A ring of 18 squares around 1/2 of a flux quantum

A B C D E
F ○ ○ ○ G
H I ○ J K
L M ○ N ·
O P Q R ·

A flux f = 1/2 threads the hole ○, and the lettered unit squares are field-free, with Neumann walls. Bound the lowest eigenvalue λ₁ of the continuum magnetic Laplacian.

Bounds, including those on the difference between two levels, are rounded outwards (lower ones down, upper ones up). Gaps and that difference come from the printed bounds.

For an upper bound, let ψ have constant modulus, and let its phase change only across the strips from the hole to the outside: B, C, D, F, G, N and Q of length 1; HI, JK and LM of length 2; IMP and JNR of length 3. They cross at right angles in I, J, M and N, and add like resistors, to Σ1/length = 55/6, so λ₁ ≤ π²/(18×55/6) ≤ 0.0599.

From below, split ψ into its means on the squares and a remainder, which costs at least π². That gives 1/λ₁ ≤ 1/a + 1/π², where a is the lowest level of the squares' graph Laplacian, with the phase π on PQ. Less 0.0309, that matrix has these Gaussian pivots:

square | neighbours | diagonal | pivot
A | B F | 1.9691 | 1.969
B | A C | 1.9691 | 1.461
C | B D | 1.9691 | 1.285
D | C E | 1.9691 | 1.191
E | D G | 1.9691 | 1.129
F | A H | 1.9691 | 1.084
G | E K | 1.9691 | 1.046
H | F I L | 2.9691 | 2.013
I | H M | 1.9691 | 1.472
J | K N | 1.9691 | 1.969
K | G J | 1.9691 | 0.485
L | H M O | 2.9691 | 2.276
M | I L P | 2.9691 | 1.480
N | J R | 1.9691 | 0.910
O | L P | 1.9691 | 1.278
P | M O Q | 2.9691 | 0.723
Q | P R | 1.9691 | 0.587
R | N Q | 1.9691 | 0.0013

All 18 are positive, so a > 0.0309 and λ₁ ≥ 0.0308. On Crouzeix–Raviart triangles of diameter h:

h | edges | Liu's bound | linear Ritz | gap/Ritz | time
1 | 124 | 0.0347 | 0.0426 | 19% | 20 ms
1/2 | 464 | 0.0366 | 0.0398 | 8.0% | 40 ms
1/4 | 1792 | 0.0374 | 0.0388 | 3.6% | 60 ms
1/8 | 7040 | 0.03781 | 0.03831 | 1.3% | 0.3 s

Given Liu's bound on a higher level, Lehmann–Goerisch with quartic elements encloses two.

f | graph bound | given | λ₁ | λ₂ | strips' bound
1/10 | 0.00151 | λ₃ ≥ 0.241 | 0.001857 to 0.001858 | 0.1438 to 0.1439 | π²/4125 ≤ 0.00240
1/5 | 0.00604 | λ₃ ≥ 0.275 | 0.007398 to 0.007399 | 0.1183 to 0.1184 | 4π²/4125 ≤ 0.00958
3/10 | 0.0133 | λ₃ ≥ 0.315 | 0.01648 to 0.01649 | 0.09281 to 0.09283 | 3π²/1375 ≤ 0.0216
2/5 | 0.0232 | λ₃ ≥ 0.352 | 0.02855 to 0.02856 | 0.07047 to 0.07048 | 16π²/4125 ≤ 0.0383
9/20 | 0.0282 | λ₃ ≥ 0.366 | 0.03475 to 0.03476 | 0.06166 to 0.06167 | 27π²/5500 ≤ 0.0485
1/2 | 0.0308 | λ₃ ≥ 0.372 | 0.03804 to 0.03806 | 0.05750 to 0.05751 | π²/165 ≤ 0.0599

At f = 1/2 they avoid crossing by 0.0194 to 0.0195, and the lower quartic state has these probabilities, in percent and uncertified:

 5.1  3.2  1.3  0.2  0.1
 7.1    ○    ○    ○  0.6
 9.1  9.7    ○  2.8  1.7
10.0  9.9    ○  4.6    ·
10.3  9.7  8.1  6.5    ·